Three quarks of masses 3, 8 and 15 with linear forces alone

In the 3D continuum (ħ = 1), with no exchange symmetry imposed, H = p₁²/6 + p₂²/16 + p₃²/30 + Σ rᵢⱼ. Bound the lowest energy E at zero total momentum.

Final and intermediate bounds are rounded outwards (lower ones down, upper ones up), with their coefficients rounded in the safe direction. Gaps come from the printed numbers.

1. Sharing the kinetic energy. Each of these momenta is conjugate to its pair's separation, and is squared using p₁ + p₂ + p₃ = 0:
k₁₂ = 2p₁/3 − p₂/3, k₁₂² = 2p₁²/3 + p₂²/3 − 2p₃²/9
k₁₃ = 2p₁/3 − p₃/3, k₁₃² = 2p₁²/3 − 2p₂²/9 + p₃²/3
k₂₃ = 0.6p₂ − 0.4p₃, k₂₃² = −0.24p₁² + 0.6p₂² + 0.4p₃²
The kinetic energy is at least 0.151k₁₂² + 0.122k₁₃² + 0.0654k₂₃², term by term:
p₁²: (2/3)·0.151 + (2/3)·0.122 − 0.24·0.0654 ≤ 1/6
p₂²: (1/3)·0.151 − (2/9)·0.122 + 0.6·0.0654 ≤ 1/16
p₃²: −(2/9)·0.151 + (1/3)·0.122 + 0.4·0.0654 ≤ 1/30

2. The pairs. H is at least the sum of three pair Hamiltonians, each its ak² plus its potential. If φu > 0 and Q = r(h − ε)(φu)/φ ≥ 0, then h ≥ ε, by Barta's inequality. The polynomial u is the series solution of Q = 0, cut off and rounded down.
As 0.151 ≥ 1/6.63, pair 12 is at least h/6.63, with h = −∇² + 6.63r.
ε = 8.02, φ = exp(−3.6r): Q = −ru″ − (2 − 7.2r)u′ + (7.2 − 20.98r + 6.63r²)u.
Then u = 1 + 3.6r + 5.14r² + 3.51r³ gives Q ≥ 0.02r + 0.006r² + 17.11r³ − 39.57r⁴ + 23.27r⁵ ≥ 0, as 39.57² ≤ 4·17.11·23.27.
As 0.122 ≥ 1/8.20, pair 13 is at least h/8.20, with h = −∇² + 8.20r.
ε = 9.25, φ = exp(−3.9r): Q = −ru″ − (2 − 7.8r)u′ + (7.8 − 24.46r + 8.2r²)u.
Then u = 1 + 3.9r + 6.06r² + 4.55r³ gives Q ≥ 0.02r + 0.01r² + 25.71r³ − 61.61r⁴ + 37.31r⁵ ≥ 0, as 61.61² ≤ 4·25.71·37.31.
As 0.0654 ≥ 1/15.3, pair 23 is at least h/15.3, with h = −∇² + 15.3r.
ε = 14.0, φ = exp(−4.7r): Q = −ru″ − (2 − 9.4r)u′ + (9.4 − 36.09r + 15.3r²)u.
Then u = 1 + 4.7r + 8.71r² + 7.60r³ gives Q ≥ 0.01r + 0.099r² + 43.32r³ − 141.1r⁴ + 116.2r⁵ ≥ 0, as 141.1² ≤ 4·43.32·116.2.
So E ≥ 8.02/6.63 + 9.25/8.20 + 14.0/15.3 ≥ 3.252.

3. A Gaussian. Take ψ = exp(−(2r₁₂² + 3r₁₃² + 5r₂₃²)/2), and read its coefficients as conductances, with Laplacian
L = [5, −2, −3; −2, 7, −5; −3, −5, 8].
With node 3 grounded, its inverse is [7, 2; 2, 5]/31.
The resistances Rᵢⱼ are 8 (12), 7 (13) and 5 (23), over 31. Each component of rᵢⱼ has the variance Rᵢⱼ/2, so ⟨r⟩ = 2√(R/π) and ⟨1/r⟩ = 2/√(πR), while ⟨pᵢ²⟩ = 3Lᵢᵢ/2. The kinetic energy is (3/4)(5/3 + 7/8 + 8/15) = 2.30625, and Σ⟨r⟩ = 2(√8 + √7 + √5)/√(31π) ≤ 1.5626.

4. The upper bound. Stretching that state by t gives ⟨H⟩ ≤ 2.3063/t² + 1.5626t. At t = 1.43, E ≤ 3.363.

Result: 3.252 ≤ E ≤ 3.363. The gap is 9.8% of the trial state's kinetic energy, 2.30625/1.43² ≈ 1.13. Exact pair levels, which guided each ε, would give 3.346, and a basis of Gaussians gives 3.353 (both uncertified).

Second case. With no exchange symmetry imposed, H = p₁²/6 + p₂²/16 + p₃²/30 + Σ (rᵢⱼ − 1/(10rᵢⱼ)).

1. Sharing the kinetic energy.
k₁₂ = 2p₁/3 − p₂/3, k₁₂² = 2p₁²/3 + p₂²/3 − 2p₃²/9
k₁₃ = 3p₁/4 − p₃/4, k₁₃² = 3p₁²/4 − 3p₂²/16 + p₃²/4
k₂₃ = p₂/2 − p₃/2, k₂₃² = −p₁²/4 + p₂²/2 + p₃²/2
The kinetic energy is at least 0.145k₁₂² + 37k₁₃²/315 + 38k₂₃²/525, term by term:
p₁²: (2/3)·0.145 + (3/4)(37/315) − (1/4)(38/525) = 1/6
p₂²: (1/3)·0.145 − (3/16)(37/315) + (1/2)(38/525) = 1/16
p₃²: −(2/9)·0.145 + (1/4)(37/315) + (1/2)(38/525) = 1/30

2. The pairs.
As 0.145 ≥ 1/6.90, pair 12 is at least h/6.90, with h = −∇² − 0.69/r + 6.90r.
ε = 7.15, φ = exp(−3.8r): Q = −ru″ − (2 − 7.6r)u′ + (6.91 − 21.59r + 6.9r²)u.
Then u = 1 + 3.455r + 4.757r² + 3.123r³ gives Q ≥ 0.00005r + 0.00782r² + 13.920r³ − 34.603r⁴ + 21.548r⁵ ≥ 0, as 34.603² ≤ 4·13.920·21.548.
As 37/315 ≥ 1/8.52, pair 13 is at least h/8.52, with h = −∇² − 0.852/r + 8.52r.
ε = 7.96, φ = exp(−4r): Q = −ru″ − (2 − 8r)u′ + (7.148 − 23.96r + 8.52r²)u.
Then u = 1 + 3.57r + 5.01r² + 3.24r³ gives Q ≥ 0.008 + 0.05836r + 0.07428r² + 11.29r³ − 34.95r⁴ + 27.60r⁵ ≥ 0, as 34.95² ≤ 4·11.29·27.60.
As 38/525 ≥ 1/13.9, pair 23 is at least h/13.9, with h = −∇² − 1.39/r + 13.9r.
ε = 10.25, φ = exp(−4.9r): Q = −ru″ − (2 − 9.8r)u′ + (8.41 − 34.26r + 13.9r²)u.
Then u = 1 + 4.20r + 7.03r² + 5.57r³ gives Q ≥ 0.01 + 0.042r + 0.0783r² + 28.13r³ − 93.12r⁴ + 77.42r⁵ ≥ 0, as 93.12² ≤ 4·28.13·77.42.
So E ≥ 7.15/6.90 + 7.96/8.52 + 10.25/13.9 ≥ 2.707.

3. A Gaussian. Take ψ = exp(−(2r₁₂² + 3r₁₃² + 6r₂₃²)/2), and read its coefficients as conductances, with Laplacian
L = [5, −2, −3; −2, 8, −6; −3, −6, 9].
With node 3 grounded, its inverse is [8, 2; 2, 5]/36.
The resistances Rᵢⱼ are 9 (12), 8 (13) and 5 (23), over 36. The kinetic energy is (3/4)(5/3 + 8/8 + 9/15) = 2.45, Σ⟨1/r⟩ = 2√(36/π)·(1/√9 + 1/√8 + 1/√5) ≥ 7.6781, and Σ⟨r⟩ = 2(√9 + √8 + √5)/√(36π) ≤ 1.5167.

4. The upper bound. Stretching that state by t gives ⟨H⟩ ≤ 2.45/t² + 1.5167t − 0.76781/t. At t = 1.36, E ≤ 2.823.

Result: 2.707 ≤ E ≤ 2.823. The gap is 8.8% of the trial state's kinetic energy, 2.45/1.36² ≈ 1.32. Exact pair levels would give 2.786, and a basis of Gaussians gives 2.800 (both uncertified).